Temple's inequality for the transverse-field Ising model on a triangle with a tail

The bonds ⟨ij⟩ are 1–2, 1–3, 2–3, 3–4. With Pauli matrices, H = Σ J ZᵢZⱼ − Σ h Xᵢ. Enclose the lowest eigenvalue E₀ for
  (a) J = 1; h = 4
  (b) J = −1; h = 3
  (c) J = −3; h = 2

Bounds on energies and overlaps are rounded outwards (lower ones down, upper ones up). Percentages come from the rounded numbers as printed.

(a) No off-diagonal element is positive, so by Perron–Frobenius some ground state is nonnegative and has every symmetry. Up to the site permutation (1 2), and flipping all spins, the amplitudes (with their weights) are ψ₁ on ↑↑↑↑ (2), ψ₂ on ↓↑↑↑ (4), ψ₃ on ↑↑↓↑ (2), ψ₄ on ↑↑↑↓ (2), ψ₅ on ↓↓↑↑ (2), ψ₆ on ↓↑↓↑ (4). The weight w counts the configurations that share an amplitude. H is symmetric for the squared norm Σ wψ², and ⟨H⟩ = Σ wψ(Hψ)/Σ wψ². On the amplitudes, H acts as
  (Hψ)₁ = 4ψ₁ − 8ψ₂ − 4ψ₃ − 4ψ₄
  (Hψ)₂ = −4ψ₁ − 4ψ₅ − 8ψ₆
  (Hψ)₃ = −4ψ₁ − 2ψ₃ − 4ψ₅ − 8ψ₆
  (Hψ)₄ = −4ψ₁ + 2ψ₄ − 4ψ₅ − 8ψ₆
  (Hψ)₅ = −8ψ₂ − 4ψ₃ − 4ψ₄
  (Hψ)₆ = −8ψ₂ − 4ψ₃ − 4ψ₄ − 2ψ₆

Delete row and column 6. What is left maps (2, 2, 2, 2, 3) to (−24, −20, −24, −16, −32), so none of its levels is below the smallest entry-by-entry ratio of the second vector to the first (Barta). By interlacing, the second level of these equations is at least β = −12. Then ⟨(H − E₀)(H − β)⟩ ≥ 0 gives E₀ ≥ ⟨H⟩ − σ²/(β − ⟨H⟩), for a state of variance σ² with ⟨H⟩ < β (Temple), while E₀ ≤ ⟨H⟩.

ψ = (2, 3, 3, 2, 3, 3) has Hψ = (−36, −44, −50, −40, −44, −50), and
  ⟨ψ|ψ⟩ = 8 + 36 + 18 + 8 + 18 + 36 = 124
  ⟨ψ|Hψ⟩ = −144 − 528 − 300 − 160 − 264 − 600 = −1996
  ⟨Hψ|Hψ⟩ = 2592 + 7744 + 5000 + 3200 + 3872 + 10000 = 32408
So ⟨H⟩ = −1996/124 = −499/31 ≤ −16.0967 and σ² = 32408/124 − (1996/124)² ≈ 2.2487. In terms of the three sums, Temple's bound is (β⟨ψ|Hψ⟩ − ⟨Hψ|Hψ⟩)/(β⟨ψ|ψ⟩ − ⟨ψ|Hψ⟩), so E₀ ≥ [−12·(−1996) − 32408]/[−12·124 + 1996] = −2114/127 ≥ −16.6457.

ψ = (7, 9, 10, 8, 9, 10) has Hψ = (−116, −144, −164, −128, −144, −164), and
  ⟨ψ|ψ⟩ = 98 + 324 + 200 + 128 + 162 + 400 = 1312
  ⟨ψ|Hψ⟩ = −1624 − 5184 − 3280 − 2048 − 2592 − 6560 = −21288
  ⟨Hψ|Hψ⟩ = 26912 + 82944 + 53792 + 32768 + 41472 + 107584 = 345472
So ⟨H⟩ = −21288/1312 = −2661/164 ≤ −16.2256 and σ² = 345472/1312 − (21288/1312)² ≈ 0.0467. Then E₀ ≥ [−12·(−21288) − 345472]/[−12·1312 + 21288] ≥ −16.2367. This state's squared overlap with the ground state is at least (β − ⟨H⟩)/(β − E₀) (Eckart), and so by the lower bound at least 0.997.

Hence −16.2367 ≤ E₀ ≤ −16.2256, a gap of 0.078% of the trial energy's depth below the best unsymmetrized configuration (at −2). Numerically (uncertified) E₀ ≈ −16.2281, so the lower bound has 77% of the slack.

(b) Now
  (Hψ)₁ = −4ψ₁ − 6ψ₂ − 3ψ₃ − 3ψ₄
  (Hψ)₂ = −3ψ₁ − 3ψ₅ − 6ψ₆
  (Hψ)₃ = −3ψ₁ + 2ψ₃ − 3ψ₅ − 6ψ₆
  (Hψ)₄ = −3ψ₁ − 2ψ₄ − 3ψ₅ − 6ψ₆
  (Hψ)₅ = −6ψ₂ − 3ψ₃ − 3ψ₄
  (Hψ)₆ = −6ψ₂ − 3ψ₃ − 3ψ₄ + 2ψ₆

Delete row and column 2. What is left maps (4, 3, 5, 3, 2) to (−40, −27, −43, −24, −20), so β = −10.

ψ = (4, 3, 2, 3, 3, 2) has Hψ = (−49, −33, −29, −39, −33, −29), and
  ⟨ψ|ψ⟩ = 32 + 36 + 8 + 18 + 18 + 16 = 128
  ⟨ψ|Hψ⟩ = −392 − 396 − 116 − 234 − 198 − 232 = −1568
  ⟨Hψ|Hψ⟩ = 4802 + 4356 + 1682 + 3042 + 2178 + 3364 = 19424
So ⟨H⟩ = −1568/128 = −49/4 = −12.25 and σ² = 19424/128 − (1568/128)² = 1.6875. Then E₀ ≥ [−10·(−1568) − 19424]/[−10·128 + 1568] = −13.

ψ = (12, 8, 7, 10, 8, 7) has Hψ = (−147, −102, −88, −122, −99, −85), and
  ⟨ψ|ψ⟩ = 288 + 256 + 98 + 200 + 128 + 196 = 1166
  ⟨ψ|Hψ⟩ = −3528 − 3264 − 1232 − 2440 − 1584 − 2380 = −14428
  ⟨Hψ|Hψ⟩ = 43218 + 41616 + 15488 + 29768 + 19602 + 28900 = 178592
So ⟨H⟩ = −14428/1166 = −7214/583 ≤ −12.3739 and σ² = 178592/1166 − (14428/1166)² ≈ 0.0523. Then E₀ ≥ [−10·(−14428) − 178592]/[−10·1166 + 14428] = −4289/346 ≥ −12.3960. This state's squared overlap with the ground state is at least 0.990.

Hence −12.3960 ≤ E₀ ≤ −12.3739, a gap of 0.26% of the trial energy's depth below the best unsymmetrized configuration (at −4). Numerically E₀ ≈ −12.3774, so the lower bound has 84% of the slack.

(c) Now
  (Hψ)₁ = −12ψ₁ − 4ψ₂ − 2ψ₃ − 2ψ₄
  (Hψ)₂ = −2ψ₁ − 2ψ₅ − 4ψ₆
  (Hψ)₃ = −2ψ₁ + 6ψ₃ − 2ψ₅ − 4ψ₆
  (Hψ)₄ = −2ψ₁ − 6ψ₄ − 2ψ₅ − 4ψ₆
  (Hψ)₅ = −4ψ₂ − 2ψ₃ − 2ψ₄
  (Hψ)₆ = −4ψ₂ − 2ψ₃ − 2ψ₄ + 6ψ₆

Delete row and column 1. What is left maps (1, 1, 4, 2, 1) to (−8, −2, −32, −14, −8), so β = −8.

ψ = (4, 1, 0, 1, 0, 0) has Hψ = (−54, −8, −8, −14, −6, −6), and
  ⟨ψ|ψ⟩ = 32 + 4 + 2 = 38
  ⟨ψ|Hψ⟩ = −432 − 32 − 28 = −492
  ⟨Hψ|Hψ⟩ = 5832 + 256 + 128 + 392 + 72 + 144 = 6824
So ⟨H⟩ = −492/38 = −246/19 ≤ −12.9473 and σ² = 6824/38 − (492/38)² ≈ 11.9446. Then E₀ ≥ [−8·(−492) − 6824]/[−8·38 + 492] = −722/47 ≥ −15.3618.

ψ = (16, 3, 2, 5, 2, 1) has Hψ = (−218, −40, −28, −70, −26, −20), and
  ⟨ψ|ψ⟩ = 512 + 36 + 8 + 50 + 8 + 4 = 618
  ⟨ψ|Hψ⟩ = −6976 − 480 − 112 − 700 − 104 − 80 = −8452
  ⟨Hψ|Hψ⟩ = 95048 + 6400 + 1568 + 9800 + 1352 + 1600 = 115768
So ⟨H⟩ = −8452/618 = −4226/309 ≤ −13.6763 and σ² = 115768/618 − (8452/618)² ≈ 0.2836. Then E₀ ≥ [−8·(−8452) − 115768]/[−8·618 + 8452] ≥ −13.7264. This state's squared overlap with the ground state is at least 0.991.

Hence −13.7264 ≤ E₀ ≤ −13.6763, a gap of 3.0% of the trial energy's depth below the best unsymmetrized configuration (at −12). Numerically E₀ ≈ −13.6938, so the lower bound has 65% of the slack.